Is there a gap in a qutrit chain with the moves 01 ↔ 10 and 11 ↔ 22?

Each site of an infinite chain has the states |0⟩, |1⟩, |2⟩, and H = Σhᵢ, where hᵢ acts on 2 consecutive sites as P₁ + P₂ + P₃, with orthogonal projectors on
P₁: 2|01⟩ − |10⟩
P₂: |11⟩ − |22⟩
P₃: |20⟩
Bound Δ, the infimum of the positive spectrum over all finite defects and domain walls between zero-energy states.

All bounds are rounded outwards (lower ones down, upper ones up).

The moves conserve the count N(1) + N(2). Up to period 3, the repeating patterns on which no term acts are 0 and 12.

On 3 sites, h₁+h₂ splits the strings on which it acts into connected classes:
001 010 100: [[4,−2,0], [−2,5,−2], [0,−2,1]]/5, eigenvalues 0, 3/5, 7/5
011 022 101 110 220: [[13,−5,−4,0,0], [−5,5,0,0,0], [−4,0,10,−4,0], [0,0,−4,7,−5], [0,0,0,−5,15]]/10, characteristic polynomial (x − 1)(25x⁴ − 100x³ + 121x² − 42x + 4), eigenvalues 0.159, 0.328, 1, 1.67, …
012 102: [[4,−2], [−2,1]]/5, eigenvalues 0, 1
020 (and 3 more with this spectrum): 1
111 122 221 (and 1 more with this spectrum): [[2,−1,−1], [−1,1,0], [−1,0,1]]/2, eigenvalues 0, 1/2, 3/2
201 210: [[9,−2], [−2,1]]/5, characteristic polynomial 5x² − 10x + 1, eigenvalues (5 − 2√5)/5, (5 + 2√5)/5

Lower bounds. Let εₘ be the least nonzero level of m consecutive terms with open ends. Terms more than 1 apart commute, so their products are ≥ 0, and ‖h‖ ≤ 1. Squaring the block and adding its translates, as Knabe did, then gives Δ ≥ (mεₘ − 1)/(m − 1), which no length below makes positive. A semidefinite program also looks for a γ for which H² − γH splits into positive m-term pieces and positive distant products, so Δ ≥ γ.
m | largest matrix | εₘ ≥ | in the class of | unknowns in the program | γ | seconds
2 | 5 | 0.1055 | 201 | 3 | fails (≈ −0.70) | 0.01
3 | 10 | 0.0984 | 0112 | 32 | fails (≈ −0.0061) | 0.04
4 | 22 | 0.0618 | 01121 | 207 | none | 0.1
5 | 54 | 0.0417 | 011212 | – | not run | 0.06
6 | 123 | 0.0299 | 0112121 | – | not run | 0.1
7 | 281 | 0.0224 | 01121212 | – | not run | 0.4

Upper bounds. H maps a finite defect in such patterns only to other shapes and positions of it, and any positive level among these is at least Δ (z is the Bloch phase per step, tried at ±1). A search of dozens of defects for low levels gave these examples:
- …000 1 000… only hops, in steps of 1. On it 5H = 5 − 2z − 2z⁻¹. At z = 1 this is 1/5.
- …000 20 1212… and …000 210 2121… form a closed class, which stays in place. On it 5H = [[9,−2], [−2,1]]. Here the lowest level is (5 − 2√5)/5 ≤ 0.1056.
- …1212 2 2121… and …2121 1 1212… form a closed class, which travels in steps of 2. On it 2H = [[2,−1−z⁻¹], [−1−z,2]]. Its rank is 1 at z = 1, with null vector (1, 1), but 2 at z = −1. So a band rises continuously from zero, as about 0.50 times the squared change in wave number.

Hence Δ = 0, and no block of any length could give a positive bound.